Two strictly correlated electrons in a row of two model atoms

On a continuous line, the density ρ is a sum of normalized peaks, with weights 1.5 for exp(−2|x|) and 0.5 for exp(−2|x − 4|). Pairs at distance d repel with w = 1/(d + 1). V is the least mean repulsion of any plan, a joint distribution of the two positions with density ρ.

Bounds on the repulsion are rounded outwards (lower ones down, upper ones up). Gaps come from the printed numbers.

Let N(x) be the mean number to the left of x. For falling, convex w, Seidl's plan is optimal (Colombo, De Pascale and Di Marino): draw t uniformly from (0, 1), and put the electrons where N(x) = t and t + 1. It keeps the count in every interval as steady as whole numbers allow. Here the electrons' territories meet at x = 0.20.

To bound its energy, cut t into K equal slices. Since w is convex, a pair's mean repulsion in a slice is at least w at its mean distance (Jensen), and at most the chord of w there, drawn across all distances that the positions' ranges allow (w at the least, if they are unbounded). For K = 5, with the chords from unrounded positions:
t | ranges of the positions | mean positions | repulsion ≥ | ≤
0 to 0.2 | −∞ to −0.66, 0.20 to 0.46 | −1.1609, 0.3194 | 0.4031 | 0.5367
0.2 to 0.4 | −0.66 to −0.31, 0.46 to 1.00 | −0.4678, 0.6824 | 0.4650 | 0.4843
0.4 to 0.6 | −0.31 to −0.11, 1.00 to 3.54 | −0.206, 2.275 | 0.2872 | 0.3399
0.6 to 0.8 | −0.11 to 0.03, 3.54 to 4.11 | −0.036, 3.869 | 0.2038 | 0.2050
0.8 to 1 | 0.03 to 0.20, 4.11 to ∞ | 0.11, 4.61 | 0.1818 | 0.2037

Averaging over the slices, with the last upper bound standing for V in gap/V:
K | V ≥ | V ≤ | gap/V | time
1 | 0.270 | 1.000 | 232% | <0.01 s
2 | 0.308 | 0.519 | 67% | <0.01 s
5 | 0.30818 | 0.35392 | 15% | 0.01 s
20 | 0.3136 | 0.3191 | 1.7% | 0.03 s
100 | 0.31419 | 0.31478 | 0.19% | 0.1 s
500 | 0.314246 | 0.314322 | 0.024% | 0.8 s

The dual certificate is the Kantorovich potential u, whose slope at x is the leftward force from the other electron when one is at x. With u(−∞) = 0, uncertified and from unrounded positions:
x | ρ | N(x) | the other | u′ | u
−2 | 0.027 | 0.014 | 0.2 | 0.097 | 0.312
−1.5 | 0.075 | 0.037 | 0.2 | 0.133 | 0.369
−1 | 0.20 | 0.102 | 0.3 | 0.186 | 0.448
−0.5 | 0.55 | 0.276 | 0.6 | 0.226 | 0.554
0 | 1.5 | 0.750 | 4.0 | 0.040 | 0.620
0.5 | 0.55 | 1.224 | −0.6 | −0.226 | 0.571
1 | 0.20 | 1.399 | −0.3 | −0.187 | 0.465
1.5 | 0.078 | 1.464 | −0.2 | −0.133 | 0.386
2 | 0.037 | 1.491 | −0.2 | −0.097 | 0.329
2.5 | 0.035 | 1.507 | −0.2 | −0.073 | 0.287
3 | 0.071 | 1.532 | −0.2 | −0.057 | 0.254
3.5 | 0.19 | 1.591 | −0.1 | −0.047 | 0.229
4 | 0.50 | 1.750 | 0.0 | −0.040 | 0.207
4.5 | 0.18 | 1.908 | 0.1 | −0.035 | 0.188
5 | 0.068 | 1.966 | 0.2 | −0.029 | 0.172
5.5 | 0.025 | 1.988 | 0.2 | −0.025 | 0.159

Moving the peaks, with their shapes fixed (K = 200):
centres | V ≥ | V ≤
0, 2 | 0.38389 | 0.38418
0, 3 | 0.34061 | 0.34087
0, 6 | 0.28459 | 0.28484
0, 8 | 0.26841 | 0.26867